Ground-state bootstrap of a circuit of four Josephson junctions on three islands

Superconducting islands 1, 2 and 3 and the ground, 0, are joined by the junctions 1–0 (area 0.5), 1–2, 1–3 and 2–3 (area 2, flux phase π). A junction of the default area, 1, has capacitance C and Josephson energy 1, in units of e²/2C. A further capacitance 2C joins 2–0. H = 4nᵀc⁻¹n + V, where c is the capacitance matrix in units of C, nⱼ = −i ∂/∂φⱼ counts Cooper pairs, with no cut-off, and
  V = −0.5 cos φ₁ − cos(φ₁ − φ₃) − cos(φ₁ − φ₂) + 2 cos(φ₂ − φ₃).
Bound the ground energy E₀ on both sides.

Bounds, including derived ones, are rounded outwards (lower ones down, upper ones up). Gaps and growth factors come from the printed numbers.

Here c = [2.5, −1, −1; −1, 5, −2; −1, −2, 3], so the charging energy is (88n₁² + 80n₁n₂ + 112n₁n₃ + 52n₂² + 96n₂n₃ + 92n₃²)/31. The ground state is invariant under (φ₁, φ₂, φ₃) → (−φ₁, −φ₂, −φ₃). For an angle θ, write i[H, θ] = 2κm with [θ, m] = i, and V′ = i[m, V]. The stationarity of m sin tθ is the recursion 2κt⟨m cos tθ m⟩ = ⟨V′ sin tθ⟩ − ½κt³⟨cos tθ⟩. For instance, at t = 1:
  θ = φ₁: κ = 88/31, m = (11n₁ + 5n₂ + 7n₃)/11, V′ = (11 sin φ₁ + 8 sin(φ₁ − φ₃) + 12 sin(φ₁ − φ₂) + 8 sin(φ₂ − φ₃))/22
    ⟨m cos θ m⟩ = (341 − 1936⟨cos φ₁⟩ + 372⟨cos φ₂⟩ + 248⟨cos φ₃⟩ − 341⟨cos 2φ₁⟩ − 248⟨cos(2φ₁ − φ₃)⟩ − 372⟨cos(2φ₁ − φ₂)⟩ − 248⟨cos(φ₁ + φ₂ − φ₃)⟩ + 248⟨cos(φ₁ − φ₂ + φ₃)⟩)/7744
  θ = φ₁ − φ₃: κ = 68/31, m = (8n₁ − 2n₂ − 9n₃)/17, V′ = (4 sin φ₁ + 17 sin(φ₁ − φ₃) + 10 sin(φ₁ − φ₂) − 14 sin(φ₂ − φ₃))/17
    ⟨m cos θ m⟩ = (527 + 124⟨cos φ₃⟩ − 1156⟨cos(φ₁ − φ₃)⟩ − 434⟨cos(φ₁ − φ₂)⟩ + 310⟨cos(φ₂ − φ₃)⟩ − 124⟨cos(2φ₁ − φ₃)⟩ − 527⟨cos(2φ₁ − 2φ₃)⟩ − 310⟨cos(2φ₁ − φ₂ − φ₃)⟩ + 434⟨cos(φ₁ + φ₂ − 2φ₃)⟩)/4624

For a real periodic F, H is the local energy ε = (H exp F)/exp F plus a positive form in the operators ∂ⱼ − ∂ⱼF. Take
  F = 0.15 cos φ₁ + 0.23 cos(φ₁ − φ₃) + 0.27 cos(φ₁ − φ₂) − 0.63 cos(φ₂ − φ₃)
  ∂₁F = −0.15 sin φ₁ − 0.23 sin(φ₁ − φ₃) − 0.27 sin(φ₁ − φ₂)
  ∂₂F = 0.27 sin(φ₁ − φ₂) + 0.63 sin(φ₂ − φ₃)
  ∂₃F = 0.23 sin(φ₁ − φ₃) − 0.63 sin(φ₂ − φ₃)
  ε = (−72506 − 11500 cos φ₁ − 9720 cos φ₂ − 5520 cos φ₃ + 4950 cos 2φ₁ − 59790 cos(φ₁ − φ₃) − 53714 cos(φ₁ − φ₂) + 146380 cos(φ₂ − φ₃) + 5520 cos(2φ₁ − φ₃) + 9720 cos(2φ₁ − φ₂) + 7560 cos(φ₁ + φ₂ − φ₃) − 7560 cos(φ₁ − φ₂ + φ₃) + 8993 cos(2φ₁ − 2φ₃) + 12420 cos(2φ₁ − φ₂ − φ₃) + 10935 cos(2φ₁ − 2φ₂) − 20286 cos(φ₁ + φ₂ − 2φ₃) − 17010 cos(φ₁ − 2φ₂ + φ₃) + 47628 cos(2φ₂ − 2φ₃))/155000
A sum of squares proves ε ≥ −1.32, so E₀ ≥ −1.32.

At level L, an operator O combines products of up to L of V's exponentials, and of up to L − 1 with one nⱼ. Every state has ⟨O†O⟩ ≥ 0, and the ground state is stationary and has ⟨O†[H, O]⟩ ≥ 0 too. The least and greatest ⟨H⟩ that they allow bound E₀, by exactly checked semidefinite duals. The gap is from the lower bound to the best trial energy, relative to the energy gained from V, −E₀ ≈ 1.02.

L | operators | lower, from ⟨O†O⟩ alone | lower | upper | gap | seconds
1 | 12 | −1.290 | −1.151 | none | 0.13 | 0.1
2 | 62 | −1.035 | −1.0197 | 1.362 | 0.0015 | 8

Trial states give E₀ ≤ −0.055 (a product state) and E₀ ≤ −1.0182 (all |nⱼ| ≤ 9). The bootstrap's upper bound can't pass about −0.53, the ground energy with n shifted by (0.5, 0.5, 0.5), whose commutators are the same. With constraints left out at level 2:

restriction | lower | distance from the best trial energy grows by
no exponential multiplies an nⱼ | −1.049 | ×21
⟨O†[H, O]⟩ ≥ 0 only at level 1, stationarity kept | −1.034 | ×11
no new operator uses φ₁ − φ₃ | −1.0252 | ×4.7
no new operator uses φ₁ − φ₂ | −1.0248 | ×4.4
no new operator uses φ₂ − φ₃ | −1.059 | ×27

The constraints bound other means too. The last two columns are uncertified.

mean of | certified at level 2, with ⟨H⟩ ≤ the trial energy | an optimum of ⟨O†O⟩ ≥ 0 at level 1 | product state
cos φ₁ | [0.172, 0.187] | 0.33 | 0.21
cos(φ₁ − φ₂) | [0.111, 0.133] | 0.20 | 0.039
cos(φ₁ − φ₃) | [0.070, 0.089] | 0.14 | −0.011
cos(φ₂ − φ₃) | [−0.636, −0.609] | −0.62 | −0.0093
n₁² | [0.0416, 0.0477] | 0.057 | 0.023
n₁n₂ | [−0.0194, −0.0143] | −0.018 | 0 within 10⁻⁴
n₃² | [0.265, 0.292] | 0.22 | 0.0013

O = 0.7 sin(φ₁ − φ₃) − sin(φ₁ − φ₂) + 0.9 sin(φ₂ − φ₃) has zero mean, ⟨O[H, O]⟩ ≤ 2.783 and ⟨O²⟩ ≥ 1.842, so E₁ − E₀ ≤ 1.511 (diagonalization gives 1.305). With a flux phase of 0 on junction 2–3 instead, level 2 and a trial state put E₀ in [−1.6588, −1.6537], lower by at least 0.634. Second-order perturbation theory gives −1.822, which is provably too low. The harmonic approximation min V + ½Σω, with min V ≈ −2.75 and ω ≈ 0.85, 1.87, 2.47, gives −0.155, which is provably too high.